Moment bounds for a linear bridge between formally t₂g² and t₂g⁴ ions

The cluster has eight orbitals and 10 electrons, with model parameters in eV:
- ion A: orbitals xz, yz and xy at ε = −7, with xz raised by 1; U = 8, J = 1
- ligand L: orbitals x and y at ε = 0; no interaction
- ion B: orbitals xz, yz and xy at ε = −22, with xz raised by 1; U = 8, J = 1
Each atom has Σ εᵢnᵢ + U Σ nᵢ↑nᵢ↓, plus Kanamori's (U − 5J/2)nᵢnⱼ − 2J Sᵢ·Sⱼ + J(c†ᵢ↑c†ᵢ↓cⱼ↓cⱼ↑ + h.c.) for each pair of its orbitals. The hopping −t Σσ (c†ᵢσ cⱼσ + h.c.) has t = 0.6 for A(xz)–L(x), A(yz)–L(y), B(xz)–L(x) and B(yz)–L(y).

E(S) is this finite model's lowest energy with total spin S, measured from −61 eV, the rounded minimum without hopping. Do high-degree operators on single atoms or bilinears between atoms give the better lower bound?

Bounds are rounded outwards (lower ones down, upper ones up). Gaps and percentages come from the printed numbers, and those marked ≤ are rounded up.

Writing n(s) for n electrons with spin s, the interacting atoms have these lowest energies at and near their fillings:
- A: 1(1/2) at −7; 2(0) at −7; 2(1) at −9; 3(1/2) at −2.414; 3(3/2) at −5
- B: 3(1/2) at −47.414; 3(3/2) at −50; 4(0) at −50.562; 4(1) at −52; 5(1/2) at −49

Without hopping, a lowest state has 2(1) on A, 4(0) on L and 4(1) on B, at −9 − 52. With it, numerical eigenvectors give E(0) ≤ −0.4047, E(1) ≤ −0.4028, E(2) ≤ −0.3990 and E(3) ≤ 3.6775. For certified lower bounds we minimize ⟨H⟩ over symmetric moments that make ⟨X†Y⟩ positive semidefinite for X and Y in one list for the whole cluster, in a state annihilated by Σnᵢ − 10, by the total Sᶻ − S and S⁺, and by operators that lead to an impossible sector. The list always has 1, c, c† and the bilinears within each atom.

One route adds the bilinears between atoms, which gives the D, Q and G conditions. The other makes each interacting atom's density matrix positive, and adds the spin-½ parts of its cubic operators c†cc and quintic ones c†c†ccc, with adjoints, in which just one orbital, a hopping one, appears an odd number of times. For example, with A's orbitals numbered in order, the commutator of c₁↑ with that atom's energy is −6c₁↑ + 8n₁↓c₁↑ + 5n₂↑c₁↑ + 6n₂↓c₁↑ − S⁻₂c₁↓ + c†₁↓c₂↓c₂↑ + 5n₃↑c₁↑ + 6n₃↓c₁↑ − S⁻₃c₁↓ + c†₁↓c₃↓c₃↑. Spin dressing adds Sᶻc↑ + S⁻c↓, with an ion's spin and another atom's hopping electron.

constraints | moments for each S | seconds | E(0) ≥ | E(1) ≥ | E(2) ≥ | gap/|E(0)|
atomic density matrices | 182, 378, 378 | 1.0 | −0.737 | −0.644 | −0.4719 | 82%
those + cubic | 336, 686, 686 | 2.7 | −0.4696 | −0.4563 | −0.3998 | 16%
those + cubic + quintic | 1742, 3498, 3498 | 83 | −0.4589 | −0.4460 | −0.3995 | 13%
DQG | 280, 678, 678 | 1.7 | −0.4147 | −0.4094 | −0.4014 | 2.5%
DQG + atomic density matrices | 338, 798, 798 | 4.4 | −0.4119 | −0.4082 | −0.4004 | 1.8%
both routes | 1842, >3600, >3600 | 4.1 | −0.4076 | not solved | not solved | 0.72%
both + spin dressing | 2160, >3600, >3600 | 7.5 | −0.4060 | not solved | not solved | 0.32%

For the singlet, which hopping takes down to −0.405 eV, the atomic route leaves 5.4 times the gap that DQG does. The trial states put the triplet 1.9 meV above the singlet, but the best bracket on E(1) is 5.4 meV wide, so the table doesn't prove that order. These are some uncertified optimal moments for S = 0, each rounded on its own, where a hop is Σσ (c†c + h.c.).

mean of | first row | with cubic | DQG | last row | trial state, symmetrized
electrons in A(xz) | 0.054 | 0.048 | 0.034 | 0.031 | 0.031
electrons in A(yz) | 1.000 | 0.994 | 1.004 | 1.006 | 1.007
electrons in A(xy) | 1.000 | 1.000 | 0.999 | 1.000 | 1.000
electrons in L(x) | 1.924 | 1.937 | 1.947 | 1.950 | 1.951
electrons in L(y) | 1.873 | 1.939 | 1.950 | 1.954 | 1.955
electrons in B(xz) | 1.000 | 1.008 | 1.021 | 1.019 | 1.019
electrons in B(yz) | 1.149 | 1.075 | 1.046 | 1.039 | 1.039
electrons in B(xy) | 2.000 | 2.000 | 1.998 | 2.000 | 2.000
spin squared on A | 2.094 | 2.041 | 2.028 | 2.028 | 2.028
spin squared on B | 1.813 | 1.893 | 1.917 | 1.927 | 1.928
hop A(xz)–L(x) | 0.582 | 0.499 | 0.489 | 0.477 | 0.476
hop A(yz)–L(y) | 0.714 | 0.317 | 0.208 | 0.190 | 0.188
hop L(x)–B(xz) | 0.380 | 0.351 | 0.273 | 0.270 | 0.268
hop L(y)–B(yz) | 0.658 | 0.400 | 0.395 | 0.384 | 0.382
spin product of A and B | −1.910 | −1.943 | −1.935 | −1.942 | −1.943

Scaling every hopping changes the comparison as follows.

S | factor | E(S) ≤ | with cubic | gap | DQG | gap
0 | 0.25 | −0.02598 | −0.0292 | 12% | −0.02619 | 0.81%
0 | 0.5 | −0.1033 | −0.1170 | 13% | −0.1046 | 1.3%
0 | 2 | −1.5221 | −1.849 | 21% | −1.5873 | 4.3%
0 | 4 | −5.2893 | −6.483 | 23% | −5.467 | 3.4%
1 | 0.25 | −0.02597 | −0.0284 | 9.4% | −0.02614 | 0.65%
1 | 0.5 | −0.10320 | −0.1137 | 10% | −0.10412 | 0.89%
1 | 2 | −1.5038 | −1.807 | 20% | −1.5461 | 2.8%
1 | 4 | −5.3758 | −6.290 | 17% | −5.490 | 2.1%
2 | 0.25 | −0.025957 | −0.025961 | ≤0.02% | −0.025974 | 0.065%
2 | 0.5 | −0.10294 | −0.10299 | 0.049% | −0.10317 | 0.22%
2 | 2 | −1.4481 | −1.4582 | 0.70% | −1.4592 | 0.77%
2 | 4 | −4.6568 | −4.7346 | 1.7% | −4.6715 | 0.32%